Three particles on a line with contact forces, of masses 1, 1 and 1

In the 1D continuum (ħ = 1), three particles with masses 1, 1 and 1 have
H = p₁²/2 + p₂²/2 + p₃²/2 − 4δ(x₁₂) − δ(x₁₃) − 6δ(x₂₃).
E is the bottom of the spectrum at zero total momentum, with no exchange symmetry imposed. Here xᵢⱼ = xᵢ − xⱼ.

Final and intermediate bounds are rounded outwards (lower ones down, upper ones up). Percentage gaps come from the printed bounds.

1. Pairs. If the momentum k is conjugate to a separation x, the lowest level of ak² − gδ(x) is −g²/(4a). A sum of such terms is at least the sum of their minima, and repulsions can be dropped. If each particle splits its kinetic energy equally among its pairs, they get a = 1/2, 1/2, 1/2, and E ≥ −(16/(1/2) + 1/(1/2) + 36/(1/2))/4 = −26.5.

2. Better shares. Each of these momenta is conjugate to its pair's separation, and is squared using p₁ + p₂ + p₃ = 0:
k₁₂ = 3p₁/4 − p₂/4, k₁₂² = 3p₁²/4 + p₂²/4 − 3p₃²/16
k₁₃ = 2p₁/3 − p₃/3, k₁₃² = 2p₁²/3 − 2p₂²/9 + p₃²/3
k₂₃ = 3p₂/8 − 5p₃/8, k₂₃² = −15p₁²/64 + 3p₂²/8 + 5p₃²/8
The kinetic energy is at least 0.781k₁₂² + 0.197k₁₃² + 0.929k₂₃², term by term:
p₁²: (3/4)·0.781 + (2/3)·0.197 − (15/64)·0.929 ≤ 1/2
p₂²: (1/4)·0.781 − (2/9)·0.197 + (3/8)·0.929 ≤ 1/2
p₃²: −(3/16)·0.781 + (1/3)·0.197 + (5/8)·0.929 ≤ 1/2
So E ≥ −(16/0.781 + 1/0.197 + 36/0.929)/4 ≥ −16.08.

3. Local energy. The kinks of ψ = exp(−(1/2)(4|x₁₂| + |x₁₃| + 6|x₂₃|)) cancel every δ. With the particles in a given order, ψ decays along each gap at a rate that sums the coefficients across it. Let Q = Σ (change of rate at a particle)²/(its mass). With rates in units of 1/2, Hψ/ψ = −(1/8)Q. Up to symmetry the orders are
123: rates 5, 7; Q = 5² + 2² + 7² = 78
132: rates 5, 10; Q = 5² + 5² + 10² = 150
213: rates 10, 7; Q = 10² + 3² + 7² = 158
By Barta's inequality the worst order, 213, gives E ≥ −(1/8)·158 = −19.75.

4. The same ψ as a trial state. An order's weight is its relative multiplicity (1 unless marked) over the product of its rates:
Σ weights = 1/35 + 1/50 + 1/70 = 11/175 ≤ 0.062858,
Σ weights·Q = 78/35 + 150/50 + 158/70 = 262/35 ≥ 7.4857,
so E ≤ −(1/8)·7.4857/0.062858 ≤ −14.88.

Result: −16.08 ≤ E ≤ −14.88. Relative to the trial state's total binding, 14.88, the gaps are 78.1% (equal shares), 8.1% (tuned shares) and 32.7% (local energy). Orders equivalent to 213 hold 22.7% of ψ², and those equivalent to 123, with the largest weight, hold 45.5%.

The same argument bounds each pair of fragments. Their largest Q add up to one of these values, each shown for one split:
23 and 1: 6² + 6² = 72
13 and 2: 1² + 1² = 2
12 and 3: 4² + 4² = 32
So the break-up threshold is at least −(1/8)·72 = −9, and the cluster is bound by at least 5.88.

Second case. Three particles with masses 1, 1 and 1 have
H = p₁²/2 + p₂²/2 + p₃²/2 − δ(x₁₂) − δ(x₁₃) − 2δ(x₂₃).

1. Pairs. If each particle splits its kinetic energy equally among its pairs, they get a = 1/2, 1/2, 1/2, and E ≥ −(2/(1/2) + 4/(1/2))/4 = −3.

2. Better shares. Each of these momenta is conjugate to its pair's separation, and is squared using p₁ + p₂ + p₃ = 0:
k₁₂ = 2p₁/3 − p₂/3, k₁₂² = 2p₁²/3 + p₂²/3 − 2p₃²/9
k₁₃ = 2p₁/3 − p₃/3, k₁₃² = 2p₁²/3 − 2p₂²/9 + p₃²/3
k₂₃ = p₂/2 − p₃/2, k₂₃² = −p₁²/4 + p₂²/2 + p₃²/2
The kinetic energy is at least 0.54k₁₂² + 0.54k₁₃² + 0.88k₂₃², term by term:
p₁²: (2/3)·0.54 + (2/3)·0.54 − (1/4)·0.88 = 1/2
p₂²: (1/3)·0.54 − (2/9)·0.54 + (1/2)·0.88 = 1/2
p₃²: −(2/9)·0.54 + (1/3)·0.54 + (1/2)·0.88 = 1/2
So E ≥ −(2/0.54 + 4/0.88)/4 = −1225/594 ≥ −2.063.

3. Local energy. The kinks of ψ = exp(−(1/2)(|x₁₂| + |x₁₃| + 2|x₂₃|)) cancel every δ. With rates in units of 1/2, Hψ/ψ = −(1/8)Q. Up to symmetry, with relative multiplicities marked ×, the orders are
123 (×2): rates 2, 3; Q = 2² + 1² + 3² = 14
213: rates 3, 3; Q = 3² + 3² = 18
By Barta's inequality the worst order, 213, gives E ≥ −(1/8)·18 = −2.25.

4. The same ψ as a trial state.
Σ weights = 2/6 + 1/9 = 4/9 ≤ 0.44445,
Σ weights·Q = 28/6 + 18/9 = 20/3 ≥ 6.6666,
so E ≤ −(1/8)·6.6666/0.44445 ≤ −1.874.

Result: −2.063 ≤ E ≤ −1.874. Relative to the trial state's total binding, 1.874, the gaps are 60.1% (equal shares), 10.1% (tuned shares) and 20.1% (local energy). Orders equivalent to 213 hold 25.0% of ψ², and those equivalent to 123, with the largest weight, hold 75.0%.

The same argument bounds each pair of fragments. Their largest Q add up to one of these values, each shown for one split:
23 and 1: 2² + 2² = 8
13 and 2: 1² + 1² = 2
So the break-up threshold is at least −(1/8)·8 = −1, and the cluster is bound by at least 0.874.

Third case. Three particles with masses 1, 1 and 1 have
H = p₁²/2 + p₂²/2 + p₃²/2 − 2δ(x₁₂) − δ(x₁₃) − 2δ(x₂₃).

1. Pairs. If each particle splits its kinetic energy equally among its pairs, they get a = 1/2, 1/2, 1/2, and E ≥ −(2·4/(1/2) + 1/(1/2))/4 = −4.5.

2. Better shares. Each of these momenta is conjugate to its pair's separation, and is squared using p₁ + p₂ + p₃ = 0:
k₁₂ = 0.6p₁ − 0.4p₂, k₁₂² = 0.6p₁² + 0.4p₂² − 0.24p₃²
k₁₃ = p₁/2 − p₃/2, k₁₃² = p₁²/2 − p₂²/4 + p₃²/2
k₂₃ = 0.4p₂ − 0.6p₃, k₂₃² = −0.24p₁² + 0.4p₂² + 0.6p₃²
The kinetic energy is at least 75k₁₂²/98 + 22k₁₃²/49 + 75k₂₃²/98, term by term:
p₁²: 0.6·(75/98) + (1/2)(22/49) − 0.24·(75/98) = 1/2
p₂²: 0.4·(75/98) − (1/4)(22/49) + 0.4·(75/98) = 1/2
p₃²: −0.24·(75/98) + (1/2)(22/49) + 0.6·(75/98) = 1/2
So E ≥ −(2·4/(75/98) + 1/(22/49))/4 ≥ −3.171.

3. Local energy. The kinks of ψ = exp(−(1/2)(2|x₁₂| + |x₁₃| + 2|x₂₃|)) cancel every δ. With rates in units of 1/2, Hψ/ψ = −(1/8)Q. Up to symmetry, with relative multiplicities marked ×, the orders are
123: rates 3, 3; Q = 3² + 3² = 18
132 (×2): rates 3, 4; Q = 3² + 1² + 4² = 26
By Barta's inequality the worst order, 132, gives E ≥ −(1/8)·26 = −3.25.

4. The same ψ as a trial state.
Σ weights = 1/9 + 2/12 = 5/18 ≤ 0.27778,
Σ weights·Q = 18/9 + 52/12 = 19/3 ≥ 6.3333,
so E ≤ −(1/8)·6.3333/0.27778 ≤ −2.849.

Result: −3.171 ≤ E ≤ −2.849. Relative to the trial state's total binding, 2.849, the gaps are 58.0% (equal shares), 11.3% (tuned shares) and 14.1% (local energy). Orders equivalent to 132 hold 60.0% of ψ².

The same argument bounds each pair of fragments. Their largest Q add up to one of these values, each shown for one split:
23 and 1: 2² + 2² = 8
13 and 2: 1² + 1² = 2
So the break-up threshold is at least −(1/8)·8 = −1, and the cluster is bound by at least 1.849.